A one-dimensional cluster A₂B with contact forces

The real line holds two bosons A of mass 2 and one particle B of mass 5. H = Σpᵢ²/2mᵢ + Σgᵢⱼδ(xᵢ − xⱼ) over three pairs (ħ = 1), where g(AA) = −2 and g(AB) = −1. Is A₂B stable, and where is the bottom E of its spectrum?

Decimal bounds, including those on the margin of stability, are rounded outwards (lower ones down, upper ones up). Percentages come from the printed bounds.

A pair of reduced mass μ has the cusp exp(−κ|x|), with κ = −μg: κ(AA) = 2 × 1 = 2 and κ(AB) = 1 × 10/7 = 10/7. So A₂ is bound at −½ × 2 × 2 = −2 and AB is bound at −½ × 10/7 × 1 = −5/7.

Hall–Post: the internal kinetic energy is the sum of the pairs' relative ones with weights (mᵢ + mⱼ)/9, and each weight divides that pair's energy. That gives E ≥ −2/(4/9) − 2 × (5/7)/(7/9) = −621/98 ≥ −6.3368.

Barta: E is at least the least Hψ/ψ of any positive ψ. The product ψ of the three cusps cancels every δ, and decays in each gap at the rate a = Σκ of the pairs spanning it. With vᵢ = −∂ᵢ ln ψ/mᵢ, the two orderings up to reflection have
ordering | a | v | Hψ/ψ = −Σ½mv² | probability
AAB | 24/7, 20/7 | −12/7, 2/7, 4/7 | −144/49 − 4/49 − 40/49 = −188/49 | 12/17
ABA | 24/7, 24/7 | −12/7, 0, 12/7 | −144/49 − 144/49 = −288/49 | 5/17
The least value, in ABA, proves E ≥ −288/49 ≥ −5.8776. The probabilities go as 1/Πa, halved for ABA with no separate mirror image, and averaging gives E ≤ −528/119 ≤ −4.4369.

The v need not be a gradient. Squaring ∂ᵢ + mᵢvᵢ proves E ≥ −max Σ½mv² whenever the separation speeds of two neighbours, before and after their exchange, add up to at least −2g: 4 for AA and 2 for AB. The optimum rounds to this, with v reversed and negated in mirror images.
ordering | v | Σ½mv²
AAB | −1.83, 0.17, 0.67 | 4.50005
ABA | −1.5, 0, 1.5 | 4.5
In AAB, for instance, AA has 2 × 2 = 4 and AB has 0.5 + 1.5 = 2 with ABA. Hence E ≥ −4.50005.

For an upper bound, let the rate in a gap depend freely on the two groups that it separates: a = 3.4 for A–AB and 3.1 for B–A₂.
ordering | probability | v | Σ½mv² | contacts Σga
AAB | 0.6869 | −1.7, 0.15, 0.62 | 3.874 | −6.8 − 3.1 = −9.9
ABA | 0.3131 | −1.7, 0, 1.7 | 5.780 | −3.4 − 3.4 = −6.8
The unrounded entries give E ≤ −4.4588, and sums of 3, 8 and 24 such functions, with identical particles told apart and then symmetrized, give −4.4643, −4.4760 and −4.4772 (0.64 s).

Against E ≤ −4.4772, relative gaps are 42% for Hall–Post, 31% for Barta and 0.51% for the unrounded v, whose bound is −4.50005 (9 ms). Uncertified, the optimum's multipliers (and the trial state) give probability 0.643 (0.666) to AAB and 0.357 (0.334) to ABA, while ⟨δ⟩ is 2.36 (2.34) for AA and 2.14 (2.14) for AB.

Thresholds are −2 for B + A₂ and −5/7 for A + AB. So A₂B is stable, by at least 2.4772 and at most 2.5001, against B + A₂.